Band bottom of a body-centred tetragonal array of quantum dots with space group I4₁/amd

A particle in the infinite continuum has H = −∇²/(4π²) + V. The cell is spanned by perpendicular vectors of lengths 1, 1 and 1.25, with the extra translation (1/2, 1/2, 1/2). With centres in fractional coordinates, V = −1 in cubes of side 0.22 (parallel to the axes) centred at (0, 0.05, 1/4), (0, 0.45, 1/4), (0, 0.55, 3/4), (0, 0.95, 3/4), (0.2, 1/4, 1/2), (0.2, 3/4, 1/2), (0.3, 1/4, 0) and (0.3, 3/4, 0); and V = 0 elsewhere. Bound its least energy E₀.

Bounds are rounded outwards (lower ones down, upper ones up), and each term in a sum's upper bound is rounded up. Percentage widths come from the printed numbers.

The cubes fill f = 16×0.22³/1.25 ≈ 0.136294 of the cell. So ⟨V⟩ ≈ −0.136294, its variance is σ² ≈ 0.1177, and −1 ≤ E₀ ≤ −0.1362. Wave vectors are listed in the reciprocal basis, so exp(2πi G·r) is periodic for integers G = (h, j, l) with h + j + l even, and |G|² = h² + j² + 0.64l². The ground state is periodic, and every wave but the constant has kinetic energy t = |G|² ≥ 1.64. Temple's bound is ⟨V⟩ − σ²/(1.64 − 1 − ⟨V⟩) ≥ −0.288. Capping all those t at 1.64 lowers H to 1.64 + V minus 1.64 times the projector on the constant. So E is a lower bound if 1.64 + V − E is positive, with harmonic mean at least 1.64. At E = −0.2509 that mean is 1/(0.136294/0.8909 + 0.863706/1.8909) ≈ 1.640005.

The Fourier coefficients are V(G) = V f F S, where F is the product of sin x/x at x = π × side × each Cartesian component of G, and S is the mean of exp(−2πi G·r) over the centres. Let w sum |V(G)|² over a set of equivalent G, so that by Parseval the w total σ². Among the first shells, it vanishes for (1, 1, 0), (0, 0, 2) and (1, 1, 2). Off the constant, H ≥ t − 1, so by the Schur complement any E below 0.64 with Σ w/(t − 1 − E) ≤ ⟨V⟩ − E is a lower bound. Try E = −0.1576, with F and w calculated from unrounded values:

G | count | t | F | S | w | w/(t − 0.8424) ≤
(1, 0, 1) | 8 | 1.64 | 0.876 | −0.155 | 0.00272 | 0.00342
(2, 0, 0) | 4 | 4 | 0.711 | 0.095 | 0.000342 | 0.00011
(2, 1, 1) | 16 | 5.64 | 0.622 | −0.155 | 0.00275 | 0.00058
(2, 0, 2) | 8 | 6.56 | 0.574 | −0.905 | 0.04011 | 0.00702
(1, 0, 3) | 8 | 6.76 | 0.554 | −0.155 | 0.00109 | 0.00019

The remaining 0.0707, or 60% of σ², has t ≥ 8 and adds at most 0.00988. The total, 0.02120, is under ⟨V⟩ − E ≥ 0.02130, so E₀ ≥ −0.1576, which beats −0.2509.

Now keep all waves below t = Λ, and write [g] for a function's matrix in them. Schur's bound subtracts ([V²] − [V]²)/(Λ − 1 − E) from [V]. Capping the kinetic energy at Λ replaces [V] by [1/(Λ + V − E)]⁻¹ − Λ + E, since a positive g is at least [1/g]⁻¹. Either way, E is a lower bound if t plus that matrix has no eigenvalue below E.

waves | Λ | Ritz (upper) | Schur | capped | width/(⟨V⟩ − E₀) | time
1 | 1.64 | −0.13 | −0.27 | −0.26 | 1001% | 3 ms
15 | 4 | −0.137 | −0.175 | −0.174 | 285% | 4 ms
59 | 8 | −0.145 | −0.157 | −0.156 | 85% | 10 ms
161 | 16 | −0.1485 | −0.1518 | −0.1517 | 25% | 31 ms
395 | 29 | −0.1490 | −0.1505 | −0.1505 | 12% | 0.2 s
1001 | 52.8 | −0.14928 | −0.14985 | −0.14985 | 4.4% | 2.4 s

So −0.14985 ≤ E₀ ≤ −0.14928. The table's percentages take ⟨V⟩ − E₀ as 0.012986. From 161 waves on, the width falls about as Λ^−1.4. The Ritz state has kinetic energy 0.014, and 16% of its weight in the cubes, which fill 14%.

Second-order perturbation theory has Σw/t ≈ 0.00166 + 0.00009 + 0.00049 + 0.00611 + 0.00016, plus at most 0.00884. Its energy, in [−0.1537, −0.1448], isn't placed on either side of E₀ by these bounds.

At other strengths:

V scaled by | ⟨V⟩ | capped, one wave | E₀ from 395 waves
−1 | 0.1363 | 0.0875 | [0.1241, 0.1253]
0.25 | −0.0341 | −0.0392 | [−0.03491, −0.03482]
1 | −0.1363 | −0.2509 | [−0.1505, −0.1490]
4 | −0.5452 | −2.6922 | [−0.831, −0.800]